Exactly solvable pieces for the spin-3/2 Heisenberg model on a modulated triangular lattice, J = (−1, −1/2, 3/4, 1)

Spins 3/2 sit on an infinite triangular lattice with a periodic pattern of couplings. Its 2D cell has nine sites (A1 to A6, B1, B2, C), and B2(0,1) is B2 shifted by (0,1) cells. Each cell's 27 bonds form four symmetry classes:
class 1, J₁ = −1: A1–A4, A2–A5, A3–A6 (making dimers)
class 2, J₂ = −1/2: A1–B1, A1–B2(0,1), A2–B1, A2–B2, A3–B1, A3–B2(1,0), A4–B1, A4–B2(0,1), A5–B1, A5–B2, A6–B1, A6–B2(1,0) (making a connected net)
class 3, J₃ = 3/4: A1–A2, A1–A3(−1,1), A2–A6(−1,0), A3–A5, A4–A5(0,1), A4–A6 (making hexagons)
class 4, J₄ = 1: A1–C, A2–C, A3–C(1,−1), A4–C(1,0), A5–C(1,−1), A6–C(1,0) (making six-arm stars)
H = Σ J Sᵢ·Sⱼ counts each bond once, with ħ = 1. Bound the ground-state energy per site, e.

Decimal bounds are rounded outwards (lower ones down, upper ones up). Gaps and percentages come from the printed numbers.

Let cₖ be the mean of ⟨S·S⟩ over class k. The classes have 1/3, 4/3, 2/3 and 2/3 bonds per site, so e = −(1/3)c₁ − (2/3)c₂ + (1/2)c₃ + (2/3)c₄. An operator inequality on a small piece, averaged over its symmetry copies, constrains c₁, c₂, c₃ and c₄ in any state. Minimizing e under such constraints gives a lower bound. A piece's sites are numbered as listed, and a sum of spins shares its letter with its quantum number.

Single bonds allow −15/4 ≤ c₁, c₂, c₃, c₄ ≤ 9/4, so e ≥ −53/8, with the optimum c = (9/4, 9/4, −15/4, −15/4).

Stars.
(a) On the three-arm star {A1, A2, C, A3(−1,1)}, K = S₂+S₃+S₄ and T = S₁+K give S₁·K = (1/2)T(T+1) − (1/2)K(K+1) − 15/8, with minimum −33/4 at (K, T) = (9/2, 3) (next −27/4 at (7/2, 2), then −21/4 at (5/2, 1)). Its bonds 1–2, 1–4 (class 3) and 1–3 (class 4) give 2c₃ + c₄ ≥ −33/4, which the last optimum's −45/4 violates.
(b) On the six-arm star {C, A1, A2, A4(−1,0), A6(−1,0), A3(−1,1), A5(−1,1)}, K = S₂+…+S₇ and T = S₁+K give S₁·K = (1/2)T(T+1) − (1/2)K(K+1) − 15/8, with minimum −15 at (K, T) = (9, 15/2) (next −27/2 at (8, 13/2), then −12 at (7, 11/2)). Its six bonds of class 4 give 6c₄ ≥ −15, which the last optimum's −45/2 violates.
By c₁ ≤ 9/4, c₂ ≤ 9/4, (a) and (b), e = (1/3)(−c₁) + (2/3)(−c₂) + (1/4)(2c₃ + c₄) + (5/72)(6c₄) ≥ −3/4 − 3/2 − 33/16 − 25/24 = −257/48, now at c = (9/4, 9/4, −23/8, −5/2).

Simplices.
(c) On the triangle {A1, A2, C}, T = S₁+S₂+S₃ gives S₁·S₂ + S₁·S₃ + S₂·S₃ = (1/2)T(T+1) − 45/8, with minimum −21/4 at T = 1/2 (next −15/4 at 3/2, then −5/4 at 5/2). Its bonds 1–2 (class 3) and 1–3, 2–3 (class 4) give c₃ + 2c₄ ≥ −21/4, which the last optimum's −63/8 violates.
The new optimum also rests on a piece of an earlier kind.
(d) On the two-arm star {A1, A2, A3(−1,1)}, K = S₂+S₃ and T = S₁+K give S₁·K = (1/2)T(T+1) − (1/2)K(K+1) − 15/8, with minimum −6 at (K, T) = (3, 3/2) (next −9/2 at (2, 1/2), then −7/2 at (3, 5/2)). Its two bonds of class 3 give 2c₃ ≥ −6, which the last optimum's −23/4 satisfies.
By c₁ ≤ 9/4, c₂ ≤ 9/4, (d) and (c), e = (1/3)(−c₁) + (2/3)(−c₂) + (1/12)(2c₃) + (1/3)(c₃ + 2c₄) ≥ −3/4 − 3/2 − 1/2 − 7/4 = −9/2, now at c = (9/4, 9/4, −3, −9/8).

Complete multipartite pieces gain nothing, as c = (9/4, 9/4, −3, −9/8) still satisfies all 4 inequalities kept for these pieces, which aren't listed here.

Pieces with weighted inner bonds.
(e) On the triangle {B1, A1, A2}, K = S₂+S₃ and T = S₁+K give −4S₁·K + 3S₂·S₃ = −2T(T+1) + (7/2)K(K+1) − 15/4, with minimum −57/4 at (K, T) = (1, 5/2) and (2, 7/2) (next −45/4 at (0, 3/2) and (3, 9/2), then −17/4 at (1, 3/2)). Its bonds 1–2, 1–3 (class 2) and 2–3 (class 3), counted with their weights, give −8c₂ + 3c₃ ≥ −57/4, which the last optimum's −27 violates.
(f) On the three-triangle windmill {C, A1, A3(−1,1), A2, A6(−1,0), A4(−1,0), A5(−1,1)}, K = S₂+S₃, L = S₄+S₅, M = S₆+S₇, N = K+L+M and T = S₁+N give 4S₁·N + 3S₆·S₇ + 3S₄·S₅ + 3S₂·S₃ = 2T(T+1) − 2N(N+1) + (3/2)M(M+1) + (3/2)L(L+1) + (3/2)K(K+1) − 165/4, with minimum −195/4 at (K, L, M, N, T) = (1, 1, 1, 3, 3/2), (1, 1, 2, 4, 5/2), (1, 2, 2, 5, 7/2) and (2, 2, 2, 6, 9/2) (next −183/4), up to swapping like groups of sites. Its bonds 2–3, 4–5, 6–7 (class 3) and 1–2, 1–3, 1–4, 1–5, 1–6, 1–7 (class 4), counted with their weights, give 9c₃ + 24c₄ ≥ −195/4, which the last optimum's −54 violates.
By c₁ ≤ 9/4, (e) and (f), e = (1/3)(−c₁) + (1/12)(−8c₂ + 3c₃) + (1/36)(9c₃ + 24c₄) ≥ −3/4 − 19/16 − 65/48 = −79/24, now at c = (9/4, 3/2, −3/4, −7/4).

Trial states give upper bounds.
Point the spins in a plane, with A1 at 0°, A2 at 30°, A3 at 60°, A4 at 0°, A5 at 30°, A6 at 60°, B1 at 30°, B2 at 30°, C at 210° in every cell. Then c₁ = (9/4)cos 0°, c₂ = (3/4)cos 0° + (3/2)cos 30°, c₃ = (3/2)cos 30° + (3/4)cos 60° and c₄ = (3/2)cos 150° + (3/4)cos 180°, so e ≤ −2.6450.
Put C down and A1, A2, A3, A4, A5, A6, B1 and B2 up in every cell. Then 0 of 3, 0 of 12, 0 of 6 and 6 of 6 bonds are antiparallel, so c = (9/4, 9/4, 9/4, −9/4) and e ≤ −21/8 = −2.625.
On each antiparallel bond, with i up and j down, now apply exp(−2iθ SˣᵢSʸⱼ), and write s = sin θ, u = cos θ. These gates commute, and a partner of spin S shortens a site's mean spin by u^(2S). Summing 2S over a site's partners gives m = 3 (A1, A2, A3, A4, A5, A6), 0 (B1, B2) and 18 (C). With g = uᵐ⁻¹, a gated bond's ⟨S·S⟩ is multiplied by gᵢgⱼ + s(gᵢ + gⱼ), and any other's by u^(2S) for each partner that its ends don't share:
  c₁ = (9/4)u⁶
  c₂ = (9/4)u³
  c₃ = 9/4
  c₄ = −(9/4)u¹⁹ − (9/4)su² − (9/4)su¹⁷
At s = 0.08, c ≈ (2.20708, 2.22843, 2.25, −2.46615) and e ≤ −2.7404.

Each row keeps the pieces above it, except in the last column. Gaps run from the exact fractions above to the −2.7404 of the gated state, relative to its magnitude.
pieces added | inequalities kept for these pieces (the strongest for each left side) | e ≥ | gap | e ≥ from these and single bonds
single bonds | 8 | −6.6250 | 142% | −6.6250
stars | 29 | −5.3542 | 95% | −5.3542
simplices | 3 | −4.5000 | 64% | −4.6250
complete multipartite pieces | 4 | −4.5000 | 64% | −5.8750
pieces with weighted inner bonds | 371 | −3.2917 | 20% | −3.2917
The last column also rests on:
  2c₃ + 2c₄ ≥ −12, from equal weights on the square {A1, C, A2, A3(−1,1)} (opposite corners first)
  for simplices, e = (1/3)(−c₁) + (2/3)(−c₂) + (1/6)c₃ + (1/3)(c₃ + 2c₄) ≥ −3/4 − 3/2 − 5/8 − 7/4 = −37/8
  for complete multipartite pieces, e = (1/3)(−c₁) + (2/3)(−c₂) + (1/6)c₄ + (1/4)(2c₃ + 2c₄) ≥ −3/4 − 3/2 − 5/8 − 3 = −47/8
Of the inequalities kept in all rows together, 400 aren't printed above, as no bound in the table needs them.

So −3.2917 ≤ e ≤ −2.7404. The gated state leaves slack 0.0429 in c₁ ≤ 9/4, 3.1726 in (e) and 9.8124 in (f). Multiplied by 1/3, 1/12 and 1/36, that is 3%, 48% and 49% of the gap of 0.5513. With e ≤ −2.7404, single bonds and the lettered inequalities force c₁ ≥ 0.596; c₂ ≥ −0.171; c₃ ≥ −3.000; −2.500 ≤ c₄ ≤ −0.079.

Varying J₃ alone also uses:
  −4c₂ + c₃ ≥ −27/4, from weights 1 (2–3) and −2 (1–2, 1–3) on the triangle {B1, A1, A2}
  −4c₂ + 3c₃ ≥ −45/4, from weights 3 (2–3) and −2 (1–2, 1–3) on the triangle {B1, A1, A2}
  14c₃ + 13c₄ ≥ −189/4, from weights 7 (1–2, 1–3, 1–4) and 3 (2–3, 2–4) on the braced square {A1, C, A2, A3(−1,1)}
  3c₃ + 12c₄ ≥ −93/4, from weights 2 (1–2, 1–3, 1–4, 1–5, 1–6, 1–7) and 1 (2–3, 4–5, 6–7) on the three-triangle windmill {C, A1, A3(−1,1), A2, A6(−1,0), A4(−1,0), A5(−1,1)}
The bound is then a broken line:
J₃ | optimal c | e ≥
0 to 1/2 | (9/4, 9/4, 9/4, −5/2) | −47/12 + (3/2)J₃
1/2 to 3/4 | (9/4, 3/2, −3/4, −7/4) | −35/12 − (1/2)J₃
3/4 to 151/104 | (9/4, 135/146, −667/292, −343/292) | −1883/876 − (667/438)J₃
151/104 to 95/52 | (9/4, 3/4, −11/4, −35/52) | −265/156 − (11/6)J₃
95/52 to 2 | (9/4, 9/16, −3, −21/52) | −145/104 − 2J₃